Three protons and four neutrons in the 0d5/2 shell with an attraction in J = 2 pairs alone: bounds on the lowest T = 1/2 level

Three protons and four neutrons occupy one j = 5/2 orbit, a finite basis of 12 states. In MeV,
H = −n₂,
where n_J counts the pairs of angular momentum J = 0, …, 5 (isospin 1 for even J, 0 for odd). The lowest level thus has as many J = 2 pairs as its quantum numbers permit. Bound E, the lowest of the 24 levels with isospin T = 1/2 and any total spin I.

Bounds are rounded outwards (lower ones down, upper ones up). Gaps and percentages come from the printed numbers.

⟨H⟩ depends only on the mean n_J ≥ 0, so minimizing it under any conditions that every state obeys bounds E from below. There are 7·6/2 = 21 pairs, so E ≥ 21·(−1) = −21. Written as a sum over pairs, T² fixes Y = n₀ + n₂ + n₄ at T(T + 1)/2 + 3·7·5/8 = 27/2. These sum rules give −13.50, at n₁ = 15/2 and n₂ = 27/2.

The square of the rank-k multipole operator (k = 1, …, 5) can't be negative. Recoupled into pairs, it is G_k = 7 + 2 Σ R_k(J) n_J ≥ 0, with R_k(J) = −6(−1)^J{5/2 5/2 J; 5/2 5/2 k} (a 6j symbol). The isovector one (k ≥ 1) is G′_k = 21 + 2 (Σ_(J even) − 3 Σ_(J odd)) R_k(J) n_J ≥ 0. The five holes form pairs too. In a channel of w = 2J + 1 (singlet) or 3(2J + 1) (triplet) states, reordering the operators counts h_J = n_J + w(1 − 2·7/12) ≥ 0 of them, so n₀ ≥ 1/2, n₁ ≥ 1/2, n₂ ≥ 5/2, n₃ ≥ 7/6, n₄ ≥ 9/2 and n₅ ≥ 11/6. The SO(5) quasi-spin Casimir gives n₀ = [(7 − v)(11 − v)/4 + t(t + 1) − 3/4]/6 at seniority v and reduced isospin t. State counting allows (v, t) = (1, 1/2), (3, 3/2), (3, 1/2) and (5, 1/2), with n₀ = 5/2, 11/6, 4/3 and 1/2, so n₀ ≤ 5/2.

Of these 17 inequalities the minimum violates eight. Each step imposes the violated one that raises the bound most. Only the closest runners-up are named, and bounds come from the unrounded minima.
1. Imposing n₄ ≥ 9/2 gives E ≥ −9.00, at n₁ = 15/2, n₂ = 9 and n₄ = 9/2. In its place, n₀ ≥ 1/2 would give −13.00, G₁ (which was −24) would give −13.49 and n₃ ≥ 7/6 would give no gain.
2. Imposing n₀ ≥ 1/2 gives E ≥ −8.50, at n₀ = 1/2, n₁ = 15/2, n₂ = 17/2 and n₄ = 9/2. In its place, n₃ ≥ 7/6 would give no gain, n₅ ≥ 11/6 would give no gain and G₁ (which was −17) would give no gain.
3. Imposing n₃ ≥ 7/6 gains nothing, but moves the minimum to n₀ = 1/2, n₁ = 19/3, n₂ = 17/2, n₃ = 7/6 and n₄ = 9/2.
4. Imposing n₅ ≥ 11/6 gains nothing, but moves the minimum to n₀ = 1/2, n₁ = 9/2, n₂ = 17/2, n₃ = 7/6, n₄ = 9/2 and n₅ = 11/6.
5. G₁ = 7 − (70 n₀ + 62 n₁ + 46 n₂ + 22 n₃ − 10 n₄ − 50 n₅)/35 is −9.97 there. Imposing G₁ ≥ 0 gains nothing, but moves the minimum to n₀ = 1/2, n₁ ≈ 1.384, n₂ = 17/2, n₃ = 7/6, n₄ = 9/2 and n₅ ≈ 4.949.
6. G′₁ = 21 − (70 n₀ − 186 n₁ + 46 n₂ − 66 n₃ − 10 n₄ + 150 n₅)/35 is −1.54 there. Imposing G′₁ ≥ 0 gives E ≥ −8.26, at n₀ = 1/2, n₁ ≈ 1.50, n₂ ≈ 8.26, n₃ = 7/6, n₄ ≈ 4.74 and n₅ ≈ 4.83. In its place, G₄ (which was −1.1) would give no gain.
7. G₄ = 7 + (42 n₀ − 6 n₁ − 21 n₂ + 19 n₃ − 7 n₄ + n₅)/21 is −0.98 there. Imposing G₄ ≥ 0 gains nothing, but moves the minimum to n₀ = 1/2, n₁ = 32/35, n₂ ≈ 8.26, n₃ ≈ 2.08, n₄ ≈ 4.74 and n₅ ≈ 4.50.
Now all 17 hold, and n₄ ≥ 9/2, n₃ ≥ 7/6 and n₅ ≥ 11/6 are no longer tight. The linear program's multipliers give a certificate, in which no term after the first is negative in this sector. Using Σ n_J = 21,
H = −925/112 + (10/7) h₀ + (15/32) G₁ + (5/32) G′₁ − (5/28) (Y − 27/2) ≥ −925/112.
Leaving out one group at a time, the linear program falls to −8.93 without the hole pairs, to −8.50 without the G′_k and to −8.50 without the odd-rank G_k, and can spare seniority or the even-rank G_k.

Trial states in this sector bound E from above. The one of seniority 1, with n_J ≈ 2.50, 1.07, 3.93, 2.50, 7.07, 3.93, gives E ≤ −3.92. The best T = 1/2 vector in 36 determinants (10 ms), with n_J ≈ 0.51, 0.90, 7.04, 2.82, 5.94, 3.77, gives E ≤ −7.04. The best vector's excess of 1.22 MeV over −8.26 comes from the certificate's terms (multiplier times value in the unrounded state), led by (5/32)·6.37 for G′₁ (82%) and (15/32)·0.429 for G₁ (16%).

For O of the form a†a†a† (T1) or a†a†a (T2), the three-body terms of O†O + OO† ≥ 0 cancel, which leaves 25 matrix conditions on the n_J, of size ≤ 6. Step 7 violates nine, above all T2 at rank 13/2 and isospin 1/2. That one implies −87 n₀ + 84 n₁ − 82 n₂ + 71 n₃ + 47 n₄ + 31 n₅ ≥ 0, where step 7 has −134, and this cut alone gives −7.45. With all 25, a minimum (uncertified) has n_J ≈ 0.50, 0.92, 7.36, 2.77, 5.64, 3.81.
conditions | E ≥ | gap | time
sum rules | −13.50 | 254% | <1 ms
linear program | −8.26 | 48% | 2 ms
+ T1 | −8.07 | 41% | 20 ms
+ T2 | −7.37 | 13% | 40 ms
Gaps to the upper bound are shares of the 2.54 MeV of binding below −4.50, the mean energy of all T = 1/2 states. So −7.37 ≤ E ≤ −7.04 MeV, with the lower bound from the T2 row, whose own certificate isn't printed.

With three protons, other numbers of neutrons and the least isospin that each allows, the two lower bounds and the upper one are:
neutrons | levels | linear program | + T1, T2 | E ≤
2 | 24 | −5.76 | −4.87 | −4.54
3 | 19 | −7.24 | −6.33 | −6.21
4 | 24 | −8.26 | −7.37 | −7.04
5 | 13 | −9.00 | −8.55 | −8.05
6 | 3 | −9.92 | −9.86 | −9.64
The second difference E(3) + E(5) − 2E(4) is therefore between −0.80 and 0.48 MeV. Its sign is left open.